Closed-form bounds for a C₁₈H₁₄ hydrocarbon with three hexagons in the Hubbard model

The molecule is C₁₈H₁₄, with the SMILES C=C1C=CC2=CC(=CC3=CC=CC=C3)C=CC2=C1. Its 18 carbons, numbered in that order, have one π orbital each, and the 20 bonds are 1–2–…–14, 15–16–17–18, 2–18, 5–17, 7–15 and 9–14. The Hamiltonian is H = −t Σ hᵢⱼ + U Σ nᵢ↑nᵢ↓, where hᵢⱼ = Σσ (c†ᵢσ cⱼσ + h.c.) hops along a bond. Here t = 1 and U = 2, so energies are in units of t.

We bracket E₀, the lowest energy of this finite lattice model with 18 π electrons, from the bond graph and its spectrum. Working figures are rounded, while bounds come from interval arithmetic.

Bounds are rounded outwards (lower ones down, upper ones up), and working figures to the nearest. Gaps and percentages come from the printed bounds, and a percentage after “at least” is rounded down.

The graph is bipartite, with the nine atoms 1, 3, 5, 7, 9, 11, 13, 16 and 18 on one sublattice and nine on the other, so by Lieb's theorem the ground state has spin 0. Its adjacency matrix A has no zero eigenvalues, and the eigenvalues are ±x, where y = x² solves y⁹ − 20y⁸ + 163y⁷ − 704y⁶ + 1758y⁵ − 2597y⁴ + 2216y³ − 1001y² + 188y − 4 = 0. So x = 2.3783, 2.1448, 1.8308, 1.4142, 1.3276, 1.0629, 1, 0.6892 and 0.1557. Dropping the repulsion gives E₀ ≥ −2Σx ≥ −24.008.

At half filling the repulsion equals Σ(nᵢ − 1)². Give each atom all of its repulsion and half of each hop. Its d neighbours act as one orbital with hopping √d/2, so that star's lowest energy is 0.5 − √(0.25 + d). With one of degree 1, 12 of degree 2 and five of degree 3, E₀ ≥ −0.6181 − 12×1.0000 − 5×1.3028 = −19.1321.

Langer and Mattis's bound splits H − 9 by spin, into two copies of Tσ + 0.5Σsᵢ(nᵢσ − ½), where Tσ is one spin's hopping and sᵢ = 2nᵢ,−σ − 1 = ±1 is conserved. With s the diagonal matrix of those signs, each is at least −½tr√(A² + 0.25 − 0.5(As + sA)). Changing sign on one sublattice reverses only the last term, so by concavity it can be dropped:
E₀ ≥ 9 − tr√(A² + 0.25) ≈ 9 − 2(2.4303 + 2.2023 + 1.8978 + 1.5000 + 1.4186 + 1.1746 + 1.1180 + 0.8515 + 0.5237) = −17.2336, and the certified bound is E₀ ≥ −17.234.

For upper bounds, let the two spins fill the negative levels of −A with opposite staggered potentials ±Δ. At Δ = 0.3, with ω = √(x² + Δ²), each eigenvalue ±x contributes −x²/ω to the hopping energy and Δ/ω to the total staggered moment.

x | eigenvalues | ω | x²/ω | Δ/ω
2.3783 | 2 | 2.3971 | 2.3596 | 0.1252
2.1448 | 2 | 2.1657 | 2.1241 | 0.1385
1.8308 | 2 | 1.8552 | 1.8067 | 0.1617
1.4142 | 2 | 1.4457 | 1.3834 | 0.2075
1.3276 | 2 | 1.3611 | 1.2949 | 0.2204
1.0629 | 2 | 1.1044 | 1.0230 | 0.2716
1.0000 | 2 | 1.0440 | 0.9579 | 0.2874
0.6892 | 2 | 0.7517 | 0.6319 | 0.3991
0.1557 | 2 | 0.3380 | 0.0717 | 0.8876

The hopping energy is −23.3064, and the moment per atom is m = 0.29989. Each atom's double occupancy is (1 − mᵢ²)/4, and uneven moments only lower the total, so this spin-density wave's repulsion is at most 9(1 − m²) ≈ 8.1906, and E₀ ≤ −15.115. A self-consistent unrestricted determinant reaches −15.241, with |n↑ − n↓| = 0.72 (1), 0.54 (8), 0.38 (18), 0.35 (6), 0.27 (3), 0.26 (4), 0.25 (15, 16), 0.22 (2, 10, 14), 0.20 (12), 0.19 (7), 0.18 (5, 17) and 0.15 (9, 11, 13) on the atoms in brackets.

The free determinant Φ can also be mixed with Σ(nᵢ↑ − ½)(nᵢ↓ − ½)Φ. Φ's bond orders pᵢⱼ = (sign A)ᵢⱼ are 0.712 (1–2), 0.458 (2–3), 0.504 (2–18), 0.801 (3–4), 0.484 (4–5), 0.672 (5–6), 0.455 (5–17), 0.532 (6–7), 0.624 (7–8), 0.482 (7–15), 0.496 (8–9), 0.575 (9–10), 0.689 (10–11), 0.649 (11–12), 0.791 (15–16), 0.488 (16–17) and 0.675 (17–18) up to symmetry. Before rounding, they have Σp⁴ = 3.214 over all pairs and Σp³ = 4.741 over bonds. By Wick's theorem the new state has norm² v = (18 + 2×3.214)/16 = 1.527, and lies (24.007 + 2×4.741)/(4v) = 5.483 above Φ. This two-state mixture has about −15.007 + 2.7415 − √(2.7415² + 4v), and gives E₀ ≤ −15.956.

With the two-state mixture, −17.234 ≤ E₀ ≤ −15.956, a gap of 8.0% of that state's binding energy from separate atoms. A matrix-product state of bond dimension 200 reaches −16.333, so at least 29% of that gap is on the upper side. Redoing the closed-form constructions at other U, with Δ retuned (to 0, the free determinant, for U ≤ 1), gives:

U | E₀ ≥ | ≤ spin-density wave | ≤ two-state mixture | gap to the best of these
0.5 | −21.943 | −21.757 | −21.825 | 0.54%
1 | −20.173 | −19.507 | −19.772 | 2.0%
4 | −13.054 | −9.196 | −8.917 | 42%
8 | −8.448 | −4.888 | 4.477 | 73%
16 | −4.746 | −2.485 | 30.776 | 91%